Randomly frozen atoms in a harmonic square tube: the zero-point energy

Atoms of mass 1 on the infinite square tube (four legs, joined by a ring of rungs at every step) have one displacement x each. A site has 2 leg bonds and 2 rung bonds. A bond costs ½K(x_i − x_j)², with K = 1 (leg) and 3 (rung). Independently, with probability 3/4, each atom is frozen in place.
Bound the quantum ground-state energy per atom, e, with ħ = 1.

Bounds and ranges, including those in percent, are rounded outwards (lower ends down, upper ends up). Gaps and other percentages come from the printed bounds.

Let ξ = 1 or 0 be the factor on an atom's inverse mass, so that ξ_k = ⟨ξᵏ⟩ = 1/4 for every k ≥ 1. With D the force-constant matrix in mass-weighted coordinates, e = ½ tr √D per atom. This is 1.330535 to 1.330582 if every ξ = 1, and 0 if every ξ = 0. It is jointly concave in the ξ's and, as a trace norm, jointly convex in their square roots. By Jensen's inequality, the uniform crystal with ξ = 1/4 gives e ≤ 0.666, and that with ξ = 1/16 = ⟨√ξ⟩² gives e ≥ 0.332. The latter is also the energy of two pure domains, up to rounding.

At most μ₀ = 1/4 mode per atom can have ω > 0. The moments μ_k = tr Dᵏ per atom are sums over closed walks on the atoms. Staying has the weight 8/m, and stepping along a bond −K/m. Using one atom j times brings a factor ξ_j:
μ₁ = 8ξ₁ = 2
μ₂ = 64ξ₂ + 20ξ₁² = 69/4
μ₃ = 512ξ₃ + 480ξ₁ξ₂ = 158
μ₄ = 4096ξ₄ + 5120ξ₁ξ₃ + 2724ξ₂² + 472ξ₁²ξ₂ + 234ξ₁⁴ = 194885/128
μ₅ = 32768ξ₅ + 51200ξ₁ξ₄ + 57760ξ₂ξ₃ + 9440ξ₁²ξ₃ + 9440ξ₁ξ₂² + 9360ξ₁³ξ₂ = 245337/16

Now 2e sums ω over the modes, and μ_k sums ω²ᵏ. By Hölder's inequality, e ≤ ½√(μ₀μ₁) ≤ 0.3536 and e ≥ ½√(μ₁³/μ₂) ≥ 0.3405. Polynomials that are nonnegative for ω ≥ 0 and have no odd power beyond ω, summed over the modes, do better:
(ω − 3)⁴(ω² + 12ω + 45) = ω⁶ − 45ω⁴ + 1215ω² − 3888ω + 3645 ≥ 0, so 7776e ≤ 3645μ₀ + 1215μ₁ − 45μ₂ + μ₃, or e ≤ 0.3502.
ω(ω − 3)⁴(ω³ + 12ω² + 52.2ω + 86.4) = ω⁸ − 37.8ω⁶ + 567ω⁴ − 5103ω² + 6998.4ω ≥ 0, so 13996.8e ≥ 5103μ₁ − 567μ₂ + 37.8μ₃ − μ₄, or e ≥ 0.3483.

Such polynomials with n double roots need the moments up to μ_2n, and the best roots are Gauss nodes. The moments are exact, from an expansion in the fluctuations of ξ with the listed number of terms.
n | μ_2n/μ_(2n−1) | terms | e ≥ | e ≤ | gap/upper bound | seconds from n − 1 to n
2 | 9.64 | 219 | 0.34872 | 0.35002 | 0.37% | 0.004
3 | 10.5 | 1142 | 0.349672 | 0.349815 | 0.041% | 0.005
4 | 11.1 | 5403 | 0.349765 | 0.349802 | 0.011% | 0.01
5 | 11.6 | 23944 | 0.349789 | 0.349799 | 0.0029% | 0.06
In all, 0.349789 ≤ e ≤ 0.349799.

The random mixture lies 5.153% to 5.161% above two pure domains. At other probabilities, with n = 7:
probability | μ₁ | μ₂ | e ≥ | e ≤ | excess over domains
0.1 | 7.2 | 73.8 | 1.20997 | 1.21144 | 1.0% to 1.2%
0.25 | 6 | 59.25 | 1.02108 | 1.02139 | 2.31% to 2.36%
0.5 | 4 | 37 | 0.691133 | 0.691151 | 3.884% to 3.891%
0.9 | 0.8 | 6.6 | 0.140836 | 0.140837 | 5.845% to 5.850%